Entropy of the hard-core lattice gas on a two-dimensional net with coordination 6 and 7

The infinite net has sites A, B and C in each cell (x,y). The bonds are A–A(0,1), A–B, A–B(1,0), A–B(1,−1), A–C, A–C(0,−1), B–C, B–C(−1,0), B–C(0,−1), C–C(0,1) and their translates, where a bare letter means cell 0. Each site holds n = 0 or 1 particles. The Boltzmann weight has a factor (1 − nᵢnⱼ) for each bond. Z sums these weights on a box of N sites with free boundaries. Bound p = lim (ln Z)/N, the entropy per site.

Bounds are rounded outwards (lower ones down, upper ones up). Gaps and percentages come from the printed numbers.

Give the states 0, 1 independent probabilities (1, 0) on A and C; (1/2, 1/2) on B, which breaks no exclusion. No state has an entropy above p, so p ≥ 0.2310.

Order the sites by y, then x, then letter, and write the weight as a product of one factor W per site, which depends on that site and on a few earlier ones, its shield. Summing over the last site turns its W into a number R(shield), and so on backwards, so each site multiplies Z by between min R and max R. Moving a positive factor from some sites in one W to their translates in another leaves p unchanged, and can make R more even. Each site is numbered 0, and its shield 1, 2, … is the first k of its list, but always includes those before the semicolon, with which it interacts.
A: B(1,−1), C(0,−1), A(0,−1); C(1,−1), C(−1,0), A(−1,0), A(1,−1), B(2,−1), C(2,−1), C(−2,0), A(2,−1), B(3,−1)
B: A, C(−1,0), A(−1,0), C(0,−1); C(1,−1), C(−2,0), A(−2,0), B(−1,0), A(1,−1), B(2,−1), C(2,−1), C(−3,0)
C: B, A, C(0,−1); C(1,−1), C(−1,0), A(−1,0), A(1,−1), B(2,−1), C(2,−1), C(−2,0), A(−2,0), B(−1,0)
States that break an exclusion within the shield cannot occur, and are left out.

With nothing moved, only the sites that interact with site 0 matter.
A: With the exclusion already obeyed on 1–2, 1–3 and 2–3, W = (1 − n₀n₁)(1 − n₀n₂)(1 − n₀n₃), so R(000) = 2, R(001) = R(010) = R(100) = 1.
B: With the exclusion already obeyed on 2–3 and 1–4, W = (1 − n₀n₁)(1 − n₀n₂)(1 − n₀n₃)(1 − n₀n₄), so R(0000) = 2, and otherwise R = 1.
C: With the exclusion already obeyed on 1–2, 1–3 and 2–3, W = (1 − n₀n₁)(1 − n₀n₂)(1 − n₀n₃), so R(000) = 2, R(001) = R(010) = R(100) = 1.
Hence 1 × 1 × 1 ≤ e^(3p) ≤ 2 × 2 × 2, and 0.000 ≤ p ≤ 0.694.

At k = 3, move factors from 3 of A to 0 of A; 1 of A to 0 of B; 2 of A to 0 of C; 2 of C to 0 of A; 1 of C to 0 of B and 3 of C to 0 of C.
A: With the exclusion already obeyed on 1–2, 1–3 and 2–3, W = (1 − n₀n₁)(1 − n₀n₂)(1 − n₀n₃) · (11/16)^(2n₀ − n₁ − n₂ − n₃), so R(000) = 1 + 121/256 = 377/256, R(001) = R(010) = R(100) = 16/11.
B: With the exclusion already obeyed on 2–3 and 1–4, W = (1 − n₀n₁)(1 − n₀n₂)(1 − n₀n₃)(1 − n₀n₄) · (11/16)^(2n₀), so R(0000) = 1 + 121/256 = 377/256, and otherwise R = 1.
C: With the exclusion already obeyed on 1–2, 1–3 and 2–3, W = (1 − n₀n₁)(1 − n₀n₂)(1 − n₀n₃) · (11/16)^(2n₀ − n₁ − n₂ − n₃), so R(000) = 1 + 121/256 = 377/256, R(001) = R(010) = R(100) = 16/11.
Hence 16/11 × 1 × 16/11 ≤ e^(3p) ≤ 377/256 × 377/256 × 377/256, and 0.249 ≤ p ≤ 0.388.

Next, arbitrary moved factors are optimized for each side separately, the lower one by a local search. The upper bound is then the Markov entropy decomposition, which replaces the entropy per site by that of a site given its shield. Gaps are relative to Δ ≈ 0.320, the midpoint of the best bounds.
k | shield states | p ≥ | p ≤ | gap/Δ | time
3 | 17 | 0.310 | 0.347 | 12% | 0.1 s
4 | 24 | 0.310 | 0.338 | 8.8% | 0.1 s
5 | 46 | 0.312 | 0.337 | 7.8% | 0.2 s
6 | 77 | 0.3149 | 0.3249 | 3.1% | 0.2 s
8 | 142 | 0.3186 | 0.3232 | 1.4% | 0.3 s
10 | 404 | 0.3193 | 0.3210 | 0.53% | 0.7 s
12 | 946 | 0.31988 | 0.32068 | 0.25% | 3 s

Adding A(−1,0) for A, C(−2,0) for B and A(−1,0) for C at k = 6 divides the gap by 2.5, while adding C(−1,0) for A, C(1,−1) for B and C(−1,0) for C at k = 5 removes 11% of it. The Bethe approximation, 0.3404, lies 6.2% of Δ above the best upper bound. At k = 10, the upper bound is 0.694 with nothing moved, 0.3469 with one-site factors, 0.3217 with pairs and 0.3210 with triples, as with all factors.

The local distribution that attains the k = 12 upper bound has, uncertified, ⟨nᵢ⟩ = 0.156, against 0.167 in the product state. With an added weight w^(nᵢ) for each site, w = 10/11 gives p ≤ 0.30601 and w = 11/10 gives p ≤ 0.33575. As p is convex in ln w, with slope ⟨nᵢ⟩, chords to p ≥ 0.31988 prove 0.145 ≤ ⟨nᵢ⟩ ≤ 0.167, averaged over sites.